Free energy of the spin-½ Heisenberg ferromagnet on the hyperhoneycomb lattice at T = 3

The infinite hyperhoneycomb lattice has sites A, B, C and D in each cell (x,y,z). The bonds are A–B, A–B(0,−1,0), A–D(0,0,−1), B–C, C–D, C–D(−1,0,0) and their translates, where a bare letter means cell 0. Each site has Pauli matrices σ = (X, Y, Z), and H is the sum of −σᵢ·σⱼ over bonds. Bound f = −T ln tr e^(−H/T) per site.

Bounds are rounded outwards (lower ones down, upper ones up). Gaps and their scale Δ come from the printed numbers, and Δ is rounded up.

Cover the lattice with copies of a tile of N sites. The product of their Gibbs states gives Nf ≤ −T ln tr e^(−H_tile/T) + ⟨cut bonds⟩ (Gibbs–Bogoliubov). For a lower bound, put bonds related by H's symmetries in one class, and divide each coupling in the tile by the share of its class that the tiles keep. H is then the mean of that tiling's symmetric images, and as f is concave in H, Nf is at least the scaled tile's free energy.

The tile 1 = A, 2 = B, 3 = C, 4 = D has these levels.
total spin 0: 3 − 2√3, 3 + 2√3
total spin 1: 1 − 2√2, 1, 1 + 2√2
total spin 2: −3
The trace is 5e^(1) + 3e^(0.609) + e^(0.155) + 3e^(−1/3) + 3e^(−1.276) + e^(−2.15) ≈ 23.38, and the cut bonds average zero, so f ≤ −2.3639. Scaling 1–2, 2–3, 3–4 by 2 makes the trace 5e^(2) + 3e^(1.219) + e^(0.31) + 3e^(−2/3) + 3e^(−2.55) + e^(−4.31) ≈ 50.25, so f ≥ −2.9378.

These are the bounds from the most compact tiles found, with times that leave out that search.
N | bonds kept | f ≥ | f ≤ | time
4 | 3 of 6 | −2.9378 | −2.3639 | 0.02 s
8 | 7 of 12 | −2.8583 | −2.4072 | 0.05 s
12 | 12 of 18 | −2.7965 | −2.4516 | 3 s

Now order the sites by z, then y, then x, then letter. Give each a shield, a few earlier sites, and let h be its bonds to earlier sites. By strong subadditivity, f is at least the mean over sites of ⟨h⟩ − T[S(site and shield) − S(shield)]. Each term alone is at least −T ln λmax(R), where R is e^(−h/T) traced over the site.
A has the earlier neighbours B(0,−1,0), D(0,0,−1), and R has eigenvalues 2.000, 2.773 (×3). Its shield then grows by D(−1,0,0), D(0,1,−1), D(0,2,−1), D(1,1,−1).
B has the earlier neighbour A, and R = 2.277. Its shield then grows by D(−1,0,0), D(0,1,−1), D(0,2,−1), D(1,1,−1), D(0,−1,0).
C has the earlier neighbours B, D(−1,0,0), and R has eigenvalues 2.000, 2.773 (×3). Its shield then grows by D(0,−1,0), D(1,1,−1), B(1,−1,0), D(1,0,−1).
D has the earlier neighbour C, and R = 2.277. Its shield then grows by D(0,−1,0), D(1,1,−1), B(1,−1,0), D(1,0,−1), D(1,−1,0).
So −(3/4) ln(2.773 × 2.277 × 2.773 × 2.277) gives f ≥ −2.77. The Markov entropy decomposition instead minimizes that mean over density matrices that agree wherever their images under H's symmetries overlap, with shields grown to k sites. Its gap to the best tiling's f ≤ −2.4516 is given relative to Δ = 0.576, the most that the best lower bound lets f lie below −T ln 2.
k | unknown averages | f ≥ | gap/Δ | time
1 | 3 | −2.7566 | 53% | 0.2 s
2 | 6 | −2.6933 | 42% | 0.2 s
3 | 28 | −2.6620 | 37% | 0.5 s
4 | 96 | −2.6553 | 35% | 1 s
5 | 367 | −2.6551 | 35% | 5 s
6 | 1378 | −2.6550 | 35% | 20 s

These are some uncertified averages in the density matrices that attain those bounds, with a dash where none of them holds the sites.
average | k = 1 | k = 2 | k = 6
⟨XX⟩ on A, B | 0.253 | 0.239 | 0.221
⟨XX⟩ on A, D(0,0,−1) | 0.256 | 0.246 | 0.216
⟨ZZ⟩ on B(0,−1,0), D(0,0,−1) | 0.333 | 0.217 | 0.073
⟨ZZ⟩ on A, D(−1,0,0) | – | 0.327 | 0.019
⟨ZZ⟩ on D, D(0,−1,0) | – | 0 | 0.007
⟨ZZ⟩ on C, D(0,−1,0) | – | 0 | 0.004

For comparison, the high-temperature series −T ln 2 − (9/4)T⁻¹ + (3/2)T⁻² + (27/8)T⁻³ is no bound. It is set beside the bounds on f here.
T | k = 4 ≥ | tiles ≤ | series
12 | −8.495 | −8.435 | −8.493
6 | −4.490 | −4.377 | −4.477
3 | −2.656 | −2.451 | −2.538
3/2 | −1.916 | −1.592 | −0.873
3/4 | −1.658 | −1.232 | 7.147